The two lowest ¹P° levels of Fe²²⁺, by Lehmann's method

Fe²²⁺ has four electrons around a clamped point nucleus of charge Z = 26. In the continuum, H = Σᵢ(pᵢ²/2 − 26/rᵢ) + Σᵢ<ⱼ 1/rᵢⱼ hartree. The sector ¹P° has spin 0, L = 1 and odd parity, with multiplets at E₁ ≤ E₂ ≤ …. Enclose E₁ and E₂.

Bounds and ranges are rounded outwards (lower ends down, upper ends up), with c and η rounded up. Gaps and the last table's ranges come from the printed numbers.

For a large nuclear charge Z, first-order perturbation theory gives:
order as Z → ∞ | configuration | energy | at Z = 26
1 | 1s²2s2p | −(5/4)Z² + 1.6827Z | −801.25
2 | 87.6% 1s²2s3p, 11.3% 1s²2p3s and 1.1% 1s²2p3d | −(85/72)Z² + 1.3204Z | −763.73
3 | 88.5% 1s²2p3s, 11.5% 1s²2s3p and traces of others | −(85/72)Z² + 1.3837Z | −762.08

Lehmann's method needs a proved count of the ¹P° levels below some ρ. Bazley's inequality 1/r₁₂ ≥ P(P r₁₂ P)⁻¹P gives solvable Hamiltonians below H, where P projects on pairs from a set of hydrogenic and compact Slater-type orbitals. All omitted orbitals of each l are lowered to the first of them (marked ≥) and feel no repulsion, so the lowest state that uses one is infinitely degenerate, and caps every bound.
orbitals | states | cap (core + omitted orbitals) | E₁ ≥ | E₂ ≥ | E₃ ≥
no repulsion | – | – | −845 | −798.056 | −798.056
1s–3s, 2p–3p, 3d | 98 | ²S + ≥4p at −760.483 | −809.554 | −770.640 | −769.366
1s–4s, 2p–4p, 3d + 5 compact | 2440 | ²P° + ≥4d at −754.753 | −804.209 | −765.815 | −764.522
1s–4s, 2p–4p, 3d + 9 compact | 7636 | ²P° + ≥4d at −754.335 | −803.566 | −765.355 | −763.965
1s–4s, 2p–4p, 3d + 14 compact | 21401 | ²P° + ≥4d at −754.149 | −803.177 | −765.083 | −763.609
1s–4s, 2p–4p, 3d + 25 compact | 130613 | ²P° + ≥4d at −753.977 | −802.802 | −764.842 | −763.330

From above, 500 Gaussians exp(−Σ aᵢⱼ rᵢ·rⱼ) times one component of a vector u, with u linear in the rᵢ, projected on ¹P°, give E₁ ≤ −802.3809 and E₂ ≤ −764.496. E₁ and E₂ are at least 37 apart; E₂ and E₃ are at least 1.1 apart. So exactly two levels lie below ρ = −763.330.

If (H − x)(H − ρ)/(H + c) is negative on a j-dimensional trial space, with H + c > 0, at least j levels lie between x and ρ. For normalized Ritz vectors ψᵢ with values Uᵢ, the inverse is needed only on Rᵢ = (H − Uᵢ)ψᵢ, and only from above (Goerisch). Split H into kinetic and potential energy, T + V. In this sector H ≥ −802.802, so a dilation gives 0.82T + V ≥ −802.802/0.82. Hence H + c ≥ 0.18(T + 400) for c = 1052 ≥ 0.18 × 400 + 802.802/0.82. Heat kernels then give a matrix η ≥ ⟨Rᵢ,(T + 400)⁻¹Rⱼ⟩. As (ρ + c)/0.18 ≤ 1610, level i loses about 1610ηᵢᵢ/(ρ − Uᵢ) while that is well below the spacings. Otherwise a higher vector's loss can drag down the levels beneath it. The proved bounds solve the whole 2×2 problem, in ball arithmetic.
15 Gaussians (2.9 s): U = −800.844, −763.115. The last isn't below ρ, so this count gives no lower bound.
50 Gaussians (12 s):
  U₁ = −802.242, ‖R₁‖² = 36500, η₁₁ = 0.113, proved E₁ ≥ −873.5
  U₂ = −764.321, ‖R₂‖² = 35900, η₂₂ = 0.109, proved E₂ ≥ −806.7
180 Gaussians (94 s):
  U₁ = −802.374, ‖R₁‖² = 9330, loss ≈ 1610 × 0.00635/39.0 = 0.26, proved E₁ ≥ −802.636
  U₂ = −764.486, ‖R₂‖² = 10000, loss ≈ 1610 × 0.00887/1.16 = 12, proved E₂ ≥ −776.3
500 Gaussians (830 s):
  U₁ = −802.3809, ‖R₁‖² = 2460, loss ≈ 1610 × 4.73×10⁻⁴/39.1 = 0.019, proved E₁ ≥ −802.4004
  U₂ = −764.496, ‖R₂‖² = 3400, loss ≈ 1610 × 6.63×10⁻⁴/1.17 = 0.91, proved E₂ ≥ −765.405

Lower bounds with 500 Gaussians, and gaps relative to binding energies of about 68.1 and 30.2:
method | E₁ | E₂
comparison Hamiltonian | −802.802 (0.62%) | −764.842 (1.1%)
Lehmann without the weight 1/(H + c) | −3676 (4200%) | −866 (336%)
one vector, ρ = the next comparison level | −802.4010 (0.030%) | −765.405 (3.0%)
one vector, ρ = the bound just proved for the level above | −802.4013 (0.030%) | −765.405 (3.0%)
both vectors together | −802.4004 (0.029%) | −765.405 (3.0%)
For E₁, moving ρ from −764.842 to −763.330 by including the higher vector hardly changes the gap.

The ¹P° continuum starts at the lowest ²S level of Fe²³⁺, which a separate calculation puts in [−734.317, −734.315]. The best enclosures follow, with each binding energy also written as 264.5/ν². The last two columns are the trial states', and uncertified.
i | Eᵢ | Eᵢ − E₁ | binding | ν | ⟨Σrᵢ⟩ | repulsion
1 | [−802.4004, −802.3809] | 0 | [68.063, 68.086] | [1.97098, 1.97133] | 0.573 | 41.48
2 | [−764.842, −764.496] | [37.53, 37.91] | [30.17, 30.53] | [2.943, 2.961] | 0.888 | 32.79